Bounding H² instead of H: seven Pauli strings on five qubits

Each site has a spin ½ with Pauli matrices X, Y, Z, and a string is a product of these. Enclose the lowest eigenvalue E₀ of
  (a) H = −Z₄ + Z₁X₂ − 4Y₁Z₃ + 2X₂Z₃ − 2X₃Z₄ + 2Y₄X₅ + 2X₁Z₄X₅
  (b) H = −Z₄ − Z₁X₂ + 3Y₁Z₃ − 3X₂Z₃ + 3X₃Z₄ + 3Y₄X₅ + 3X₁Z₄X₅

Bounds are rounded outwards (lower ones down, upper ones up). Percentages come from the rounded numbers as printed.

(a) A sum Σ aP of mutually anticommuting strings squares to Σ a², so it is at least −√(Σ a²). Splitting the terms into such groups,
  Z₁X₂ − 4Y₁Z₃ + 2X₁Z₄X₅ ≥ −√(1 + 16 + 4) = −√21
  2X₂Z₃ − 2X₃Z₄ ≥ −√(4 + 4) = −2√2
  −Z₄ + 2Y₄X₅ ≥ −√(1 + 4) = −√5
and E₀ ≥ −2√2 − √5 − √21 ≥ −9.6471.

In H², only commuting pairs leave cross terms:
  2(−Z₄)(Z₁X₂) = −2Z₁X₂Z₄
  2(−Z₄)(−4Y₁Z₃) = 8Y₁Z₃Z₄
  2(−Z₄)(2X₂Z₃) = −4X₂Z₃Z₄
  2(−Z₄)(−2X₃Z₄) = 4X₃
  2(−Z₄)(2X₁Z₄X₅) = −4X₁X₅
  2(Z₁X₂)(2X₂Z₃) = 4Z₁Z₃
  2(Z₁X₂)(−2X₃Z₄) = −4Z₁X₂X₃Z₄
  2(Z₁X₂)(2Y₄X₅) = 4Z₁X₂Y₄X₅
  2(−4Y₁Z₃)(2X₂Z₃) = −16Y₁X₂
  2(−4Y₁Z₃)(2Y₄X₅) = −16Y₁Z₃Y₄X₅
  2(2X₂Z₃)(2Y₄X₅) = 8X₂Z₃Y₄X₅
  2(2X₂Z₃)(2X₁Z₄X₅) = 8X₁X₂Z₃Z₄X₅
  2(−2X₃Z₄)(2X₁Z₄X₅) = −8X₁X₃X₅
So H² = 34 − 2Z₁X₂Z₄ + 8Y₁Z₃Z₄ − 4X₂Z₃Z₄ + 4X₃ − 4X₁X₅ + 4Z₁Z₃ − 4Z₁X₂X₃Z₄ + 4Z₁X₂Y₄X₅ − 16Y₁X₂ − 16Y₁Z₃Y₄X₅ + 8X₂Z₃Y₄X₅ + 8X₁X₂Z₃Z₄X₅ − 8X₁X₃X₅.

Grouping again,
  −16Y₁X₂ − 2Z₁X₂Z₄ − 8X₁X₃X₅ + 8X₁X₂Z₃Z₄X₅ ≤ √(256 + 4 + 64 + 64) = 2√97
  4X₃ − 4X₂Z₃Z₄ + 8X₂Z₃Y₄X₅ ≤ √(16 + 16 + 64) = 4√6
  4Z₁Z₃ + 8Y₁Z₃Z₄ − 4X₁X₅ − 16Y₁Z₃Y₄X₅ ≤ √(16 + 64 + 16 + 256) = 4√22
  −4Z₁X₂X₃Z₄ + 4Z₁X₂Y₄X₅ ≤ √(16 + 16) = 4√2
Thus H² ≤ 34 + 4√2 + 4√6 + 4√22 + 2√97 and E₀ ≥ −9.3763.

For an upper bound, take these blocks side by side (unnormalized, with Z = 1 on ↑):
  7|↑↑↑⟩ + (1 + 4i)|↑↑↓⟩ + (2 + i)|↑↓↑⟩ − |↑↓↓⟩ + (2 + 5i)|↓↑↑⟩ − 3|↓↑↓⟩ + |↓↓↑⟩ on sites 1, 3 and 4, with ⟨Z₁⟩ = 11/37, ⟨Z₃⟩ = 97/111, ⟨Y₄⟩ = 88/111, ⟨Z₄⟩ = 19/37, ⟨X₁Z₄⟩ = 38/111, ⟨Y₁Z₃⟩ = 32/37, ⟨X₃Z₄⟩ = 34/111
  |↑⟩ − |↓⟩ on site 2, with ⟨X₂⟩ = −1
  |↑⟩ − |↓⟩ on site 5, with ⟨X₅⟩ = −1
A term's mean is the product of its parts' means in the blocks. This gives ⟨H⟩ = −19/37 + (11/37)·(−1) − 4·(32/37) + 2·(−1)·(97/111) − 2·(34/111) + 2·(88/111)·(−1) + 2·(38/111)·(−1) = −988/111 ≤ −8.9009.

Hence −9.3763 ≤ E₀ ≤ −8.9009, a gap of 5.3% of the trial energy's depth below the spectrum's mean (at 0). Numerically (uncertified) E₀ ≈ −9.0346, so the lower bound has 72% of the slack.

(b) Grouping the terms,
  −Z₁X₂ + 3Y₁Z₃ + 3X₁Z₄X₅ ≥ −√(1 + 9 + 9) = −√19
  −3X₂Z₃ + 3X₃Z₄ ≥ −√(9 + 9) = −3√2
  −Z₄ + 3Y₄X₅ ≥ −√(1 + 9) = −√10
and E₀ ≥ −3√2 − √10 − √19 ≥ −11.7639.

The cross terms are
  2(−Z₄)(−Z₁X₂) = 2Z₁X₂Z₄
  2(−Z₄)(3Y₁Z₃) = −6Y₁Z₃Z₄
  2(−Z₄)(−3X₂Z₃) = 6X₂Z₃Z₄
  2(−Z₄)(3X₃Z₄) = −6X₃
  2(−Z₄)(3X₁Z₄X₅) = −6X₁X₅
  2(−Z₁X₂)(−3X₂Z₃) = 6Z₁Z₃
  2(−Z₁X₂)(3X₃Z₄) = −6Z₁X₂X₃Z₄
  2(−Z₁X₂)(3Y₄X₅) = −6Z₁X₂Y₄X₅
  2(3Y₁Z₃)(−3X₂Z₃) = −18Y₁X₂
  2(3Y₁Z₃)(3Y₄X₅) = 18Y₁Z₃Y₄X₅
  2(−3X₂Z₃)(3Y₄X₅) = −18X₂Z₃Y₄X₅
  2(−3X₂Z₃)(3X₁Z₄X₅) = −18X₁X₂Z₃Z₄X₅
  2(3X₃Z₄)(3X₁Z₄X₅) = 18X₁X₃X₅
So H² = 47 + 2Z₁X₂Z₄ − 6Y₁Z₃Z₄ + 6X₂Z₃Z₄ − 6X₃ − 6X₁X₅ + 6Z₁Z₃ − 6Z₁X₂X₃Z₄ − 6Z₁X₂Y₄X₅ − 18Y₁X₂ + 18Y₁Z₃Y₄X₅ − 18X₂Z₃Y₄X₅ − 18X₁X₂Z₃Z₄X₅ + 18X₁X₃X₅.

Grouping again,
  −18Y₁X₂ − 6Z₁X₂X₃Z₄ − 6X₁X₅ − 6Z₁X₂Y₄X₅ ≤ √(324 + 36 + 36 + 36) = 12√3
  −6X₃ + 6Z₁Z₃ − 6Y₁Z₃Z₄ + 18Y₁Z₃Y₄X₅ ≤ √(36 + 36 + 36 + 324) = 12√3
  2Z₁X₂Z₄ + 18X₁X₃X₅ − 18X₁X₂Z₃Z₄X₅ − 18X₂Z₃Y₄X₅ ≤ √(4 + 324 + 324 + 324) = 4√61
  6X₂Z₃Z₄ ≤ 6
Thus H² ≤ 53 + 24√3 + 4√61 and E₀ ≥ −11.2166.

For an upper bound, start from the uniform mixture with Y₁Z₃ = −1, X₂Z₃ = Z₄ = 1. With c = cos θ and s = sin θ, U = exp(iθG/2) has U†PU = cP + i·sPG if P anticommutes with G. Apply U in turn for
  G = X₄X₅, c₁ = 3/5, s₁ = −4/5
  G = Z₁Z₃Z₄X₅, c₂ = 15/17, s₂ = 8/17
  G = X₂Y₃Z₄, c₃ = 12/13, s₃ = 5/13
Only products of the fixed strings have nonzero means in the starting state, so ⟨Z₄⟩ = c₁ = 3/5, ⟨Z₁X₂⟩ = 0, ⟨Y₁Z₃⟩ = −c₂c₃ = −180/221, ⟨X₂Z₃⟩ = c₃ = 12/13, ⟨X₃Z₄⟩ = −s₃ = −5/13, ⟨Y₄X₅⟩ = s₁c₂c₃ = −144/221, ⟨X₁Z₄X₅⟩ = −s₂ = −8/17. This gives ⟨H⟩ = −3/5 + 3·(−180/221) − 3·(12/13) + 3·(−5/13) + 3·(−144/221) + 3·(−8/17) ≤ −10.3330.

Hence −11.2166 ≤ E₀ ≤ −10.3330, a gap of 8.6% of the trial energy's depth below the spectrum's mean (at 0). Numerically E₀ ≈ −10.7430, so the lower bound has 54% of the slack.